Lowest energy at 5/2 flux quanta per cell in a hexagonal lattice with plane group p3

A spinless charge in the infinite plane has H = (−i∇ − A)² + V, with

V = 0.2 C₁ + 0.2 C₂
C₁ = sin x − sin y − sin(x − y)
C₂ = sin(3x − y) − sin(2x − 3y) − sin(x + 2y)

The coordinates are the phases bᵢ·r of the cell's reciprocal basis, so ∇² = ∂x² + ∂x∂y + ∂y², with energies in units of ħ²b₁²/2m. Reciprocal vectors G = (h, j) have integer entries, and |G|² = h² + hj + j². Lengths are in units of 1/b₁. The field B = curl A is uniform, and B times the cell's area is 2π × 5/2. Bound the bottom E₀ of the spectrum.

Bounds are rounded outwards (lower ones down, upper ones up) unless marked ≈, and the factors exp(−X/2) and √(1 − exp(−X)) below are rounded up. Percentages come from the printed numbers.

The cell's area is 4π²/√0.75, so B ≈ 0.344581, and without V the Landau levels are (2n + 1)B. Term by term V ≥ −(0.2×3 + 0.2×3) = −1.2, and subdividing the cell proves V ≥ v = −1.04. Hence E₀ ≥ B + v ≥ −0.696. By the diamagnetic inequality, E₀ is also at least its value with no field, which plane waves put above −0.070. To mix the two, let K = (−i∇ − A)² ≥ B and write H = 0.5K + (0.5K + V). The bracket is at least the bottom of −0.5∇² + V, which plane waves put above −0.143. So E₀ ≥ 0.5B − 0.143 ≥ 0.029, better than either.

Let P project on the lowest Landau level. It turns a wave exp(iG·r) into exp(−X/2) times a unitary, with X = |G|²/2B. These are the waves of V and V²:

wave | G² | sum of coefficients' sizes ≤ | X | exp(−X/2) ≤
C₁ | 1 | 3 | 1.451 | 0.485
C₂ | 7 | 3 | 10.2 | 0.007
C₃ = cos x + cos y + cos(x − y) | 1 | 3 | 1.45 | 0.485
C₄ = cos(2x − y) + cos(x − 2y) + cos(x + y) | 3 | 3 | 4.35 | 0.114
C₅ = cos 2x + cos 2y + cos(2x − 2y) | 4 | 3 | 5.804 | 0.055
C₆ = cos(3x − y) + cos(2x − 3y) + cos(x + 2y) | 7 | 3 | 10.2 | 0.007
C₇ = cos(3x − 2y) + cos(2x + y) + cos(x − 3y) | 7 | 3 | 10.2 | 0.007
C₈ = cos 3x + cos 3y + cos(3x − 3y) | 9 | 3 | 13.1 | 0.002
C₉ = cos(4x − 2y) + cos(2x − 4y) + cos(2x + 2y) | 12 | 3 | 17.4 | 0.001
C₁₀ = cos(4x − y) + cos(3x − 4y) + cos(x + 3y) | 13 | 3 | 18.9 | 0.001
C₁₁ = cos(5x − 4y) + cos(4x + y) + cos(x − 5y) | 21 | 3 | 30.5 | 0.001
C₁₂ = cos(6x − 2y) + cos(4x − 6y) + cos(2x + 4y) | 28 | 3 | 40.6 | 0.001

So ‖PVP‖ ≤ 0.6×0.485 + 0.6×0.007 = 0.2952. Each wave leaks out of the level with amplitude √(1 − exp(−X)), so the squared coupling to higher levels is at most (0.6×0.876 + 0.6×1)² ≤ 1.267. It's also at most ‖PV²P‖, and
V² = 0.12 − 0.04 C₃ + 0.08 C₄ − 0.06 C₅ − 0.04 C₆ − 0.04 C₇ + 0.04 C₈ + 0.04 C₉ − 0.04 C₁₀ + 0.04 C₁₁ − 0.02 C₁₂
makes that at most 0.12 + 0.12×0.485 + 0.24×0.114 + 0.18×0.055 + 0.12×0.007 + 0.12×0.007 + 0.12×0.002 + 0.12×0.001 + 0.12×0.001 + 0.12×0.001 + 0.06×0.001 ≤ 0.218. The two blocks of H are at least B − 0.2952 ≥ 0.0493 and 3B + v ≥ −0.0063. The 2×2 matrix with that diagonal and squared coupling 0.218 gives E₀ ≥ −0.447, which is no improvement. From above, the level's Gaussian state damps each wave by exp(−X). Centred at (4/3, 2/3)π, where C₁ ≈ −2.60 and C₂ ≈ −2.60, it gives E₀ ≤ 0.223.

The unitaries for (1, 0) and (0, 1) commute up to exp(±2πi × 2/5), so they reduce to 5×5 clock and shift matrices, times phases exp(iθ₁) and exp(iθ₂). Now let P keep N levels. At each θ, Ritz's method gives an upper bound. Any E < (2N + 1)B + v is a lower one if no eigenvalue falls below it on subtracting [PV²P − (PVP)²]/[(2N + 1)B + v − E] (Schur). The best state's energy is stationary in θ, so a grid of half-spacing δ misses it by at most ½Σ|V(G)|(|h| + |j|)²δ² ≈ 5.60δ², an allowance that the lower bounds include.

N | (2N + 1)B + v | E₀ ≥ | E₀ ≤ | width/(B − E₀) | allowance for θ | time
1 | −0.01 | −0.268 | 0.198 | 230% | 0.0068 | 0.3 s
2 | 0.68 | 0.023 | 0.173 | 74% | 0.00076 | 2.5 s
4 | 2.06 | 0.117 | 0.156 | 19% | 0.00076 | 2.5 s
8 | 4.82 | 0.137 | 0.151 | 6.9% | 0.00076 | 8.8 s
20 | 13.09 | 0.14156 | 0.14239 | 0.41% | 0.00076 | 24 s

So 0.14156 ≤ E₀ ≤ 0.14239, and the lattice lowers the energy by between 0.20219 and 0.20303. The lowest level's upper bound alone finds 72% of the proved 0.20219. At other fields:

flux quanta | B | E₀ | B − E₀
0 | 0 | [−0.070, −0.069] | [0.069, 0.070]
2 | 0.2757 | [0.092, 0.098] | [0.177, 0.184]
5/2 | 0.344581 | [0.14156, 0.14239] | [0.20219, 0.20303]
6 | 0.82699 | [0.490, 0.492] | [0.334, 0.337]